Certified bond orders and charges of a C₁₀H₁₀ non-Kekulé diradical with one triangle in the Hubbard model

The molecule is C₁₀H₁₀, with the SMILES [CH2]C(=C)C=C1C=C1C([CH2])=C. Its 10 carbons, numbered in that order, have one π orbital each, and the 10 bonds are 1–2–3, 4–5–6–7–8–9, 2–4, 5–7 and 8–10. The Hamiltonian is H = −t Σ hᵢⱼ + U Σ nᵢ↑nᵢ↓, where hᵢⱼ = Σσ (c†ᵢσ cⱼσ + h.c.) hops along a bond. Here t = 1 and U = 2, so energies are in units of t.

Consider the lowest state of this finite lattice model with 10 π electrons and total spin S = Sᶻ = 0, or the equal mixture if there are several. We bound its expectation values of 12 local operators X, such as h₆₇, n₄, n₉↑n₉↓ and S₆·S₇. A bond's order is ⟨hᵢⱼ⟩/2.

Bounds are rounded outwards (lower ones down, upper ones up, after a tiny safety margin that can shift even round values). Ratios and percentages come from the printed numbers.

The Hückel levels are −2.420, −1.758, −1.335, −0.222, 0 (twice), 0.744, 1.179, 1.811 and 2, so 10 free electrons leave an open shell, with two in the two orbitals at 0. A Lanczos vector of spin 0 over 63,504 determinants shows that the lowest singlet has ⟨H⟩ ≤ −7.6091, against −7.1014 for the best determinant found, a correlation energy of 0.5077. So that singlet's ⟨X⟩ lies between the least and greatest values over all moments that obey its ceiling on ⟨H⟩, make ⟨A†B⟩ a positive semidefinite matrix, and have ⟨A†Z⟩ = 0 for Z = Σnᵢ − 10 and the total Sᶻ and S⁺. They are also invariant under spin rotations and the four permutations of the atoms that preserve H. A and B run over 1, cᵢσ, nᵢ, nᵢ↑nᵢ↓, cᵢ↑cᵢ↓ and the spins Sᵢ and the families below, together with adjoints, spin-rotated images and i ↔ j.

level | added | moments | ⟨H⟩ ≥ | room under the ceiling | room/correlation energy | seconds for all X
1 | nᵢ↓cᵢ↑ on the 10 atoms | 312 | −8.2842 | 0.6751 | 133% | 4.5
2 | Sᶻᵢcⱼ↑ + S⁻ᵢcⱼ↓ on the 10 bonds | 614 | −7.8581 | 0.2490 | 49% | 11
3 | Sᶻᵢcₖ↑ + S⁻ᵢcₖ↓ on the 11 pairs i, k two bonds apart; nᵢcⱼ↑ on the 10 bonds | 1690 | −7.6896 | 0.0805 | 16% | 160
4 | stationarity conditions, ⟨[H, A†B]⟩ = 0, true of any eigenstate, for A and B of the form cᵢ↑ or nᵢ↓cᵢ↑ | 1772 | −7.6883 | 0.0792 | 16% | 180

Each end of each interval on ⟨X⟩ has its own verified certificate.

X | level 1 | level 2 | level 3 | level 4 | symmetry-averaged trial state
h₁₂ | [0.49, 1.42] | [0.79, 1.37] | [0.962, 1.300] | [1.022, 1.266] | 1.176
h₂₄ | [−0.19, 1.71] | [0.28, 1.46] | [0.522, 1.209] | [0.663, 1.049] | 0.828
h₄₅ | [0.08, 1.91] | [0.76, 1.78] | [1.078, 1.650] | [1.165, 1.555] | 1.459
h₅₇ | [−0.25, 1.66] | [0.09, 1.34] | [0.326, 1.043] | [0.460, 0.935] | 0.651
h₆₇ | [−0.03, 1.91] | [0.69, 1.78] | [1.033, 1.650] | [1.096, 1.575] | 1.469
h₆₇ − h₅₇ | [−1.31, 1.84] | [−0.43, 1.48] | [0.144, 1.190] | [0.276, 0.998] | 0.818
n₄ | [0.49, 1.69] | [0.79, 1.51] | [0.949, 1.358] | [1.051, 1.241] | 1.179
n₆ | [0.32, 1.49] | [0.52, 1.26] | [0.672, 1.082] | [0.782, 0.992] | 0.868
n₄↑n₄↓ | [−0.01, 0.71] | [0.04, 0.55] | [0.124, 0.419] | [0.163, 0.357] | 0.282
n₉↑n₉↓ | [−0.01, 0.43] | [0.01, 0.29] | [0.046, 0.194] | [0.068, 0.180] | 0.102
S₅·S₇ | [−0.68, 0.68] | [−0.32, 0.12] | [−0.180, 0.067] | [−0.170, 0.060] | −0.033
S₆·S₇ | [−0.71, 0.71] | [−0.53, −0.01] | [−0.446, −0.165] | [−0.430, −0.182] | −0.328

Level 3 proves that bond 6–7 has a higher order than 5–7. Level 4 proves that atom 4 has a negative π charge and that atom 6 has a positive π charge. Subtracting level 4's intervals of h₆₇ and h₅₇ would give [0.161, 1.115], 1.32 times as wide as bounding the difference itself. Stationarity narrows the intervals by 7% for S₅·S₇ up to 54% for n₄.

A worse trial state raises the ceiling. At level 3 the interval for h₅₇ then grows like this:

ceiling raised by | room | interval | width/√room
0 | 0.0805 | [0.326, 1.043] | 2.5
0.08 | 0.1605 | [0.189, 1.194] | 2.5
0.2 | 0.2805 | [0.041, 1.354] | 2.5
1 | 1.0805 | [−0.534, 1.825] | 2.3

From the first row to the third, the width goes as the room to the power 0.48, near the ½ expected if the least energy at fixed ⟨X⟩ is quadratic in ⟨X⟩.